Bose–Hubbard model on the square brush at filling 3

Each site of the infinite square brush (a square lattice of A sites, each with one B site hanging from it) holds any number of bosons, n = b†b. An A site (1/2 of all) has 4 square bonds and 1 pendant bond, and a B site has 1 pendant bond.
H = −Σ_square K_ij − ½ Σ_pendant K_ij + Σ u_i, with K_ij = b_i†b_j + h.c. and u = 15n(n − 1).
Bound e, the lowest energy per site at mean density ⟨n⟩ = 3.

Bounds and percentage ranges are rounded outwards (lower ends down, upper ends up). Gaps and other percentages come from the printed numbers.

Anderson's bound writes H as a sum of overlapping cluster Hamiltonians h, each at least its lowest level. A chemical potential handles the density: replacing u by v = u − 75n shifts e by −225. Each h conserves N = Σ n, so small N can be diagonalized (levels at or near the minimum are rounded down, to certified floors). For the tail of large N, h is bounded by a sum of one-site floors, since ±K_ij ≤ n_i + n_j.
A square bond has h = −K₁₂ + (2/9)(v₁ + v₂). On |3, 3⟩, |4, 2⟩, |5, 1⟩, |6, 0⟩ (symmetrized) it is [−60, −2√6, 0, 0; −2√6, −160/3, −√10, 0; 0, −√10, −100/3, −√6; 0, 0, −√6, 0]. For N = 0…7 the lowest levels are 0, −17.667, −33.887, −45.527, −54.829, −60.146, −62.6687, −61.505. For whole n the floor is (10/3)n² − 21n ≥ 3n − 128/3 on each end, so h ≥ 3N − 256/3, which is at least −61.3334 from N = 8 on.
A pendant bond, from A to B, has h = −½K₁₂ + (1/9)v₁ + v₂. For N = 0…7 the lowest levels are 0, −75.004, −120.014, −135.111, −143.523, −148.598, −150.3534, −148.808. For whole n the floor is (5/3)n² − 10.5n ≥ 5n − 215/6 on A and 15n² − 90.5n ≥ 5n − 151.5 on B, so h ≥ 5N − 562/3, which is at least −147.3334 from N = 8 on.
So e ≥ 225 − 62.6687 + 1/2 × (−150.3534) ≥ 87.154.

For the star of bonds around an A site, let h be 0.65u − 48n at the centre, plus the mean of 0.35u − 26.6n − 2K over its 4 square neighbours, plus u − 74.6n − 0.5K for its pendant neighbour. For N = 0…21 the lowest levels are 0, −74.609, −122.775, −167.309, −195.939, −210.836, −220.528, −227.868, −234.835, −241.467, −247.668, −252.565, −256.971, −260.944, −264.404, −266.828, −268.686, −270.045, −270.8432, −270.78, −270.102, −268.878, and none is below −267.069 from there to N = 24. For whole n the floor is 9.75n² − 60.25n ≥ 4n − 105 on the centre, 1.3125n² − 8.4625n ≥ 4n − 29.5 on each of 4 tips and 15n² − 90.1n ≥ 4n − 147.3 on one tip, so h ≥ 4N − 370.3, which is at least −270.3 from N = 25 on. The stars add up to H with u replaced by u − 74.6n, so e ≥ 223.8 + 1/2 × (−270.8432) ≥ 88.378.

Trial states bound e from above. The best Gutzwiller product of one-site states that was found has probabilities P(0), P(1), … ≈ <0.001, 0.002, 0.137, 0.722, 0.135, 0.004, <0.001, … with |⟨b⟩| = 1.24 on A, and <0.001, <0.001, 0.007, 0.988, 0.005, <0.001, … with |⟨b⟩| = 0.28 on B. From its unrounded amplitudes, on-site energy 92.29 and hopping −3.258 give e ≤ 89.032. Products of clusters of 2 and 1 sites, holding 1/4 of the square bonds, give 88.986. Those of 4 and 1 sites, holding 1/2 of the square bonds, give 88.933.

In the table, a cluster's bonds first have equal weights within a class, each with its share of its ends. Then each u, n and bond gets its own weight. The chemical potential is optimized for every entry. Sectors up to the listed N (lower for a row's smaller clusters) are certified one by one, on symmetric states, which hold the lowest level by Perron–Frobenius. An asterisk means that the tail's floor is reached, so a higher N could do better. Gaps from the reweighted bounds to 88.933 are relative to T = 3.28, the size of the hopping energy in the cluster product.
clusters | sites | N ≤ | states in the largest sector | e ≥ (equal) | e ≥ (reweighted) | gap | seconds
bonds | 2, 2 | 24 | 25 | 87.154 | 87.317 | 49% | 0.3
4-rings + pendant bonds | 4, 2 | 34 | 1059 | 87.893 | 88.068 | 26% | 2
stars | 6 | 24 | 8189 | 88.353 | 88.378 | 17% | 3
two 4-rings on one bond + pendant bonds | 6, 2 | 30 | 81600 | 88.088 | 88.321* | 19% | 65

Once averaged over the lattice's symmetries, a state has the same ⟨n⟩, ⟨u⟩ and ⟨K⟩ throughout each class, and reweighting exploits that. The optimum of the equally weighted stars has these uncertified averages:
part | averages | its best share of the class's u or K
α: 1 A site of degree 5 | ⟨n⟩ = 3.00, ⟨u⟩ = 94.25 | 0.65
β: 4 A sites of degree 1 | ⟨n⟩ = 3.00, ⟨u⟩ = 92.97 | 0.35
γ: 1 B site of degree 1 | ⟨n⟩ = 3.00, ⟨u⟩ = 90.07 | 1.00
4 square bonds α–β | ⟨K⟩ = 3.24 | 1.00
1 pendant bond α–γ | ⟨K⟩ = 1.13 | 1.00
After reweighting, ⟨u⟩ = 93.67 on A sites, ⟨u⟩ = 90.20 on B sites, ⟨K⟩ = 3.29 on square bonds and ⟨K⟩ = 1.08 on pendant bonds. Leaving the weights of n or of u unoptimized gives 88.359 or 88.354. With all weights free, also making equivalent sites agree on every P(n) up to n = 6 adds nothing visible. At the reweighted optimum (88.378) the 6-site cluster has N = 18. Thus 88.378 ≤ e ≤ 88.933, and the Gutzwiller bound is too high by 3.0% to 20% of T.

With the hopping scaled by s, using reweighted 4-rings + pendant bonds:
s | e ≥ | Gutzwiller e ≤ | its largest |⟨b⟩|
1/4 | 89.885 | 90.000 | 0
1/2 | 89.529 | 90.000 | 0
3/4 | 88.914 | 89.726 | 1.02
5/4 | 87.047 | 88.134 | 1.35
3/2 | 85.901 | 87.109 | 1.41
2 | 83.357 | 84.794 | 1.49
As e is concave in s, the true hopping energy at s = 1 is at least (83.357 − 88.933)/1 = −5.576 and at most (88.933 − 89.885)/0.75 < −1.269.